The order of the low levels of BH₃⁶⁺ (line with spacings R, 2R/3 and R, R = 1.25 bohr)

Two electrons move in the continuum around fixed nuclei: B, H(1), H(2) and H(3) lie on a line in that order, with spacings R, 2R/3 and R, where R = 1.25. In atomic units Ĥ = h₁ + h₂ + 1/r₁₂, with h = −∇²/2 − 5/r_B − 1/r_H(1) − 1/r_H(2) − 1/r_H(3). Energies omit the nuclear repulsion, 1/0.8333 + 1/1.25 + 5/1.25 + 1/2.0833 + 5/2.0833 + 5/3.3333 ≈ 10.380. The point group is C∞v, of whose rotations about the z axis only multiples of 45° are used to sort the states. Levels are numbered 1¹Σ⁺, 2¹Σ⁺, … in each sector. How much of their order can be proved?

Bounds are rounded outwards (lower ones down, upper ones up). Gaps come from the printed numbers.

The states of h below −2 are counted by the eigenvalues above 1 of its Birman–Schwinger kernel. Expanding that in 1540 Sturmians, with a bound on the rest, shows that eigenvalue number 19 is at most 0.956, so there are only 18: 8×σ + 4×π + δ. Gaussian orbitals |i⟩ approximate those, and 7×σ + 3×π + δ more allow for correlation. Bounds on their residuals prove h ≥ Σ eᵢ|i⟩⟨i| − 2(1 − P), where P projects on all 33. These are the main ones used below, with their radius about the centre of charge, their mean inverse distance from each kind of centre (which shows where they sit) and their e:

orbital | √⟨r²⟩ | ⟨1/r_B⟩ | ⟨1/r_H(1)⟩ | ⟨1/r_H(2)⟩ | ⟨1/r_H(3)⟩ | e
1σ | 0.896 | 5.00 | 0.81 | 0.48 | 0.30 | −14.087
2σ | 0.893 | 1.08 | 1.62 | 0.93 | 0.43 | −5.623
1π | 1.26 | 1.27 | 0.75 | 0.49 | 0.31 | −4.614
3σ | 1.69 | 1.30 | 0.55 | 0.39 | 0.26 | −4.290
4σ | 1.5 | 0.78 | 0.97 | 1.35 | 0.71 | −4.020
2π | 1.7 | 0.65 | 0.76 | 0.69 | 0.44 | −3.026
5σ | 2.1 | 0.57 | 0.86 | 0.71 | 0.79 | −2.948
6σ | 2.3 | 0.59 | 0.60 | 0.58 | 0.72 | −2.607

Without repulsion a configuration has its bare energy, the sum of its e. A state with an electron outside P is only known to lie above −14.087 − 2 = −16.087, a ceiling on every bound from these orbitals. Bazley's projection restores part of the repulsion: by Cauchy–Schwarz, 1/r₁₂ is at least the operator that is (Q r₁₂ Q)⁻¹ on a set Q of configurations and 0 elsewhere, so that replacement lowers every level. Here Q holds all 1089 products, and the true Ĥ in the same space gives upper bounds (26 s). Each gap is relative to the level's distance below the one-electron ion at −14.084.

level | leading configuration (uncertified) | its bare energy | lower | upper | gap
1¹Σ⁺ | (1σ)² 98% | −14.087 − 14.087 = −28.174 | −25.414 | −25.191 | 2.0%
1³Σ⁺ | 1σ 2σ 96% | −14.087 − 5.623 = −19.710 | −18.837 | −18.826 | 0.23%
2¹Σ⁺ | 1σ 2σ 93% | −14.087 − 5.623 = −19.710 | −18.768 | −18.744 | 0.52%
1³Π | 1σ 1π 96% | −14.087 − 4.614 = −18.701 | −17.638 | −17.621 | 0.48%
1¹Π | 1σ 1π 93% | −14.087 − 4.614 = −18.701 | −17.551 | −17.517 | 0.99%
2³Σ⁺ | 1σ 4σ 85% | −14.087 − 4.020 = −18.107 | −17.466 | −17.455 | 0.33%
3¹Σ⁺ | 1σ 4σ 87% | −14.087 − 4.020 = −18.107 | −17.396 | −17.370 | 0.79%
3³Σ⁺ | 1σ 3σ 87% | −14.087 − 4.290 = −18.377 | −17.380 | −17.366 | 0.43%
4¹Σ⁺ | 1σ 3σ 93% | −14.087 − 4.290 = −18.377 | −17.269 | −17.231 | 1.2%
2³Π | 1σ 2π 94% | −14.087 − 3.026 = −17.113 | −16.522 | −16.497 | 1.0%
2¹Π | 1σ 2π 91% | −14.087 − 3.026 = −17.113 | −16.502 | −16.470 | 1.3%
4³Σ⁺ | 1σ 5σ 92% | −14.087 − 2.948 = −17.035 | −16.498 | −16.470 | 1.2%
5¹Σ⁺ | 1σ 5σ 90% | −14.087 − 2.948 = −17.035 | −16.480 | −16.445 | 1.5%
5³Σ⁺ | 1σ 6σ 96% | −14.087 − 2.607 = −16.694 | −16.197 | −16.172 | 1.2%

The same calculation puts every other level at −16.163 or above, so exactly 5·1 + 2·2 + 5·3 + 2·6 = 36 states lie lower, counting each level's spin and spatial degeneracy. The proved order is 1¹Σ⁺ < 1³Σ⁺ < 2¹Σ⁺ < 1³Π < 1¹Π < 2³Σ⁺ < {3¹Σ⁺, 3³Σ⁺} < 4¹Σ⁺ < {2³Π, 2¹Π, 4³Σ⁺, 5¹Σ⁺} < 5³Σ⁺, with chains of overlapping enclosures in braces. Within braces, 2³Π lies below 5¹Σ⁺. Repulsion puts 3¹Σ⁺ below 4¹Σ⁺, although 1σ 4σ starts 0.270 above 1σ 3σ.

Separate Temple–Lehmann bounds with correlated Gaussians narrow 1¹Σ⁺ to [−25.2013275, −25.2013137], 1³Σ⁺ to [−18.827363, −18.827066] and 1³Π to [−17.624321, −17.623549].

Where one configuration makes up at least half of both a triplet and a singlet of the same symmetry, the best of these enclosures test Hund's rule. The means are those of the pure configuration in each spin:

configuration | levels | ⟨r₁₂⟩ | ⟨1/r₁₂⟩ | singlet − triplet | lower level
1σ 2σ | 1³Σ⁺, 2¹Σ⁺ | 1.27, 1.24 | 0.941, 1.08 | [0.059066, 0.083363] | triplet
1σ 1π | 1³Π, 1¹Π | 1.05, 0.999 | 1.15, 1.32 | [0.072549, 0.107321] | triplet
1σ 4σ | 2³Σ⁺, 3¹Σ⁺ | 1.95, 1.93 | 0.681, 0.775 | [0.059, 0.096] | triplet
1σ 3σ | 3³Σ⁺, 4¹Σ⁺ | 1.14, 1.11 | 1.05, 1.26 | [0.097, 0.149] | triplet
1σ 2π | 2³Π, 2¹Π | 1.93, 1.93 | 0.632, 0.661 | [−0.005, 0.052] | undecided
1σ 5σ | 4³Σ⁺, 5¹Σ⁺ | 2.36, 2.36 | 0.561, 0.580 | [−0.010, 0.053] | undecided